Weighted Anderson clusters for the spin-(1, ½, 1, ½) Heisenberg chain with bond pattern J, J, J′, J′

Each cell n ∈ ℤ has spins aₙ, bₙ, cₙ and dₙ of lengths 1, ½, 1 and ½ (ħ = 1), and

H = Σₙ [−aₙ·bₙ − bₙ·cₙ + 1.5 (cₙ·dₙ + dₙ·aₙ₊₁)].

Bound the ground-state energy per cell, e, by sharing each coupling among its copies in a finite cluster, equally and then optimally.

Gaps and percentage ranges come from the printed, rounded bounds, and the ranges are rounded outwards (lower ends down, upper ends up).

If the translates of K add up to H, then e is at least K's lowest level. All bounds are verified and rounded outwards. On the consecutive sites b₁, c₁, d₁, a₂, b₂ (written b₁…b₂), equal shares give

K = −a₂·b₂ − b₁·c₁ + (3/2) (c₁·d₁ + d₁·a₂).

For total spin 5/2, with b₁ + c₁, b₁ + c₁ + d₁ and b₁ + c₁ + d₁ + a₂ of lengths (½, 1, 2), (3/2, 1, 2), (3/2, 2, 2) or (3/2, 2, 3), the matrix is [[7/4, √2/2, 0, 0], [√2/2, −21/8, 9/8, 0], [0, 9/8, −7/24, −√14/6], [0, 0, −√14/6, 5/3]]. The sectors of K begin at −2.319 for total spin ½ (6 multiplets), −2.773 for 3/2 (7), −(5 + √417)/8 ≈ −3.1776 for 5/2 (4) and 0.5 for 7/2 (1). So e ≥ −3.1776.

On b₁…a₃, equal shares give

K = −a₂·b₂ − (1/2) (b₁·c₁ + b₂·c₂) + (3/4) (c₁·d₁ + c₂·d₂ + d₁·a₂ + d₂·a₃).

The lowest sectors of K begin at −2.844 for total spin 1 (72 multiplets), −2.975 for 2 (76), −3.086 for 3 (52) and −3.18332 for 4 (24). So e ≥ −3.1834.

The lowest multiplet has ⟨b₁·c₁⟩ = 0.473 and ⟨b₂·c₂⟩ = 0.469; ⟨c₁·d₁⟩ = −0.758 and ⟨c₂·d₂⟩ = −0.716; ⟨d₁·a₂⟩ = −0.72 and ⟨d₂·a₃⟩ = −0.78. To first order, moving part of a positive coupling to a copy with a higher mean, or of a negative coupling to a copy with a lower mean, raises the level, though the joint optimum need not follow this for every copy. Optimizing and rounding gives

K = −a₂·b₂ − 0.82 b₁·c₁ − 0.18 b₂·c₂ + 1.38 c₁·d₁ + 0.12 c₂·d₂ + 1.4 d₁·a₂ + 0.1 d₂·a₃.

The lowest sectors of K begin at −3.013 for total spin 1, −3.100 for 2, −3.146 for 3 and −3.17713 for 4. So e ≥ −3.1772. This cluster's −3.1771 in the table below uses the shares before rounding.

Matrix-product states of bond dimension χ give e ≤ −3.1746 (χ = 2) and −3.1749 (χ = 4 to 48). For 10 of the 24 clusters tried, picked by their results, the table has the lower bound with equal shares, that level's total spin, and the bound with optimized shares. A gap is the distance to −3.1749 as a fraction of |e| ≈ 3.1749.

cluster | spins | states | equal shares | total spin | gap | optimized | gap | time
b₁…b₂ | 5 | 72 | −3.1776 | 5/2 | 0.085% | −3.1776 | 0.085% | 0.01 s
a₁…b₂ | 6 | 216 | −3.193 | 7/2 | 0.57% | −3.1776 | 0.085% | 0.03 s
b₁…c₂ | 6 | 216 | −3.193 | 7/2 | 0.57% | −3.1776 | 0.085% | 0.03 s
c₁…d₂ | 6 | 216 | −3.362 | 5/2 | 5.9% | −3.210 | 1.1% | 0.03 s
d₁…a₃ | 6 | 216 | −3.362 | 5/2 | 5.9% | −3.210 | 1.1% | 0.03 s
a₁…c₂ | 7 | 648 | −3.208 | 9/2 | 1.0% | −3.1776 | 0.085% | 0.05 s
b₁…a₃ | 8 | 1296 | −3.1834 | 4 | 0.27% | −3.1771 | 0.069% | 0.2 s
b₁…b₃ | 9 | 2592 | −3.1763 | 9/2 | 0.044% | −3.1760 | 0.035% | 0.1 s
a₁…b₃ | 10 | 7776 | −3.186 | 11/2 | 0.35% | −3.1760 | 0.035% | 0.4 s
b₁…d₃ | 11 | 15552 | −3.300 | 5 | 3.9% | −3.1760 | 0.035% | 1 s

So −3.1760 ≤ e ≤ −3.1749. The lower bound comes from the row b₁…b₃, whose shares are listed below. The cluster c₁…d₂, which cuts b₁·c₁ on the left and d₂·a₃ on the right, leaves an optimized gap of 0.0351, which is 13 times the 0.0027 of a₁…b₂, which cuts d₀·a₁ on the left and b₂·c₂ on the right. On b₁…b₃ optimizing gains 0.0003. With the rest kept equal, reweighting aₙ·bₙ and bₙ·cₙ alone recovers 54% of the unrounded gain; cₙ·dₙ and dₙ·aₙ₊₁ alone, 1% (separate gains need not add up).

On b₁…b₃, the rounded shares below, listed from left to right, prove e ≥ −3.1760. At the optimum, some state of the lowest level gives all copies of a term one mean. The means are uncertified.

term | copies' means at equal shares | new shares | common mean at the optimum | trial state
aₙ·bₙ | 0.47, 0.47 | −0.58, −0.42 | 0.472 | 0.471
bₙ·cₙ | 0.47, 0.47 | −0.42, −0.58 | 0.472 | 0.471
cₙ·dₙ | −0.74, −0.74 | 0.74, 0.76 | −0.744 | −0.744
dₙ·aₙ₊₁ | −0.74, −0.74 | 0.76, 0.74 | −0.744 | −0.744

The classical energy is −2.5, so fluctuations deepen it by 26.9 to 27.1%. Linear spin-wave theory gives −3.1458, above [−3.1760, −3.1749].

With coupling J on cₙ·dₙ and dₙ·aₙ₊₁, the cluster b₁…a₃ has these rounded best shares. The upper bounds use χ ≤ 16.

J | equal-share bound | shares of bₙ·cₙ | cₙ·dₙ | dₙ·aₙ₊₁ | e ≥ | e ≤
0.375 | −1.526 | −0.45, −0.55 | 0.25, 0.125 | 0.3, 0.075 | −1.5201 | −1.5152
0.75 | −2.074 | −0.65, −0.35 | 0.6, 0.15 | 0.65, 0.1 | −2.0671 | −2.0630
2.25 | −4.3007 | −1, 0 | 2.25, 0 | 2.25, 0 | −4.2952 | −4.2936
3 | −5.4210 | −1, 0 | 3, 0 | 3, 0 | −5.41589 | −5.41488